A ground-state bootstrap for the self-dual ANNNI chain

Each site n ∈ ℤ has a spin ½, with Pauli matrices Xₙ, Yₙ, Zₙ, and

H = Σₙ [−XₙXₙ₊₁ − Zₙ − ZₙZₙ₊₁ − XₙXₙ₊₂].

Without a trial state, bound ⟨ZₙZₙ₊₁⟩ and the energy per site, e, in every translation-invariant ground state.

Bounds are rounded outwards (lower ones down, upper ones up). Widths and percentages come from the printed bounds.

A ground state is stationary and no local operator A can lower its energy, so ⟨[H, A]⟩ = 0 and ⟨A†[H, A]⟩ ≥ 0. Here

[H, Xₙ] = 2i(−Yₙ − Zₙ₋₁Yₙ − YₙZₙ₊₁),
[H, Yₙ] = 2i(Xₙ − Xₙ₋₁Zₙ + Zₙ₋₁Xₙ + XₙZₙ₊₁ − ZₙXₙ₊₁ − Xₙ₋₂Zₙ − ZₙXₙ₊₂),
[H, Zₙ] = 2i(Xₙ₋₁Yₙ + YₙXₙ₊₁ + Xₙ₋₂Yₙ + YₙXₙ₊₂).

A semidefinite program over locally translation-invariant density matrices on four spins gives only ⟨ZₙZₙ₊₁⟩ ≥ −1. Each line adds one equation, or the real part of one inequality, rescaled and with its strings translated to the origin. It was picked for its gain and brevity, from up to 12 violated ones tried at that step. Its value at the previous optimum and the program's new bound follow. Any last steps that gained almost nothing are left out.
- A = 2X₁ + iY₁Z₂: ⟨Z₁ + 2X₁X₂ + 10Z₁Z₂ + 4X₁X₃ − 4Z₁Z₃⟩ ≥ 4 (was −14.00), and now ⟨ZₙZₙ₊₁⟩ ≥ −0.260.
- A = 3X₁ + iY₁: ⟨Z₁ − X₁X₂ − 10Z₁Z₂ − X₁X₃⟩ ≤ −3 (was 0.95), and now ⟨ZₙZₙ₊₁⟩ ≥ 0.086.
- A = X₁Y₂: ⟨Z₁ − X₁X₂ + Y₁Y₂ + X₁Z₂X₃ + Z₁Y₂Y₃ + X₁Z₂X₄⟩ = 0 (was −1.45), and now ⟨ZₙZₙ₊₁⟩ ≥ 0.142.

Starting afresh from ⟨ZₙZₙ₊₁⟩ ≤ 1:
- A = 2Z₁ + 2Z₂ − iY₁X₂: ⟨Z₁ + 7X₁X₂ − 4Y₁Y₂ − Z₁Z₂ + 7X₁X₃ − 2X₁X₄⟩ ≥ 2 (was −1.00), and now ⟨ZₙZₙ₊₁⟩ ≤ 0.979.
- A = X₁Y₂: ⟨Z₁ − X₁X₂ + Y₁Y₂ + X₁Z₂X₃ + Z₁Y₂Y₃ + X₁Z₂X₄⟩ = 0 (was 0.57), and now ⟨ZₙZₙ₊₁⟩ ≤ 0.975.
- A = Z₁ + 2Z₂ − iX₁Y₂: ⟨Z₁ + 4X₁X₂ − 2Y₁Y₂ + 4X₁X₃ − 2X₁X₄⟩ ≥ 2 (was 1.63), and now ⟨ZₙZₙ₊₁⟩ ≤ 0.971.

Starting afresh from e ≤ 1.530:
- A = Y₁ − iX₁Z₂: ⟨2X₁X₂ + Y₁Y₂ + 2Z₁Z₂ + 2X₁X₃ − Z₁Z₃⟩ ≥ 1 (was −4.06), and now e ≤ 0.287.
- A = 2Z₁ − iX₁Y₂ − 2iY₁X₂: ⟨9Z₁ + 5X₁X₂ − 2Y₁Y₂ + 3Z₁Z₂ + 5X₁X₃ + 4Z₁Z₃ − 4X₁X₄⟩ ≥ 4 (was −4.98), and now e ≤ −0.344.
- A = 2X₁X₂ + iX₁Y₂ + iY₁X₂: ⟨4Z₁ + 2X₁X₂ − Y₁Y₂ + 2Z₁Z₂ + 2X₁X₃ + 2Z₁Z₃ − 4Z₁Z₂Z₃⟩ ≥ 4 (was 0.29), and now e ≤ −0.447.

The state may be averaged over complex conjugation and over the Pauli strings that commute with H, which settles many equations. With the remaining ones that fit the window (for single strings A within it), and the inequalities of all A on k adjacent spins, the bounds are as follows. Widths are those of e, relative to the estimate |e| ≈ 2.37015 from the trial state below.

spins | k | equations | ⟨ZₙZₙ₊₁⟩ | e | width / |e| | time
3 | 1 | 0 | 0.117 to 1 | −2.667 to 0.251 | 123% | 0.07 s
4 | 2 | 2 | 0.264 to 0.948 | −2.530 to −1.877 | 28% | 0.1 s
5 | 3 | 12 | 0.414 to 0.894 | −2.465 to −2.153 | 13% | 0.6 s
6 | 3 | 56 | 0.437 to 0.851 | −2.435 to −2.183 | 11% | 8 s

A matrix-product state of bond dimension 32 has ⟨ZₙZₙ₊₁⟩ = 0.5537 and proves e ≤ −2.37015. On six spins:

conditions | ⟨ZₙZₙ₊₁⟩
equations only | −0.856 to 0.851
equations, k = 1 | 0.173 to 0.851
equations, k = 2 | 0.313 to 0.851
equations, k = 3 | 0.437 to 0.851
e ≤ −2.37015 only | 0.307 to 0.819
equations, k = 3, e ≤ −2.37015 | 0.437 to 0.694

On six spins positivity alone gives e ≥ −2.435, and commutators add nothing to these digits. Without a trial state, the best bounds are 0.437 ≤ ⟨ZₙZₙ₊₁⟩ ≤ 0.851 and −2.435 ≤ e ≤ −2.183. They come from the first table's row for six spins. The programs' certificates are not printed.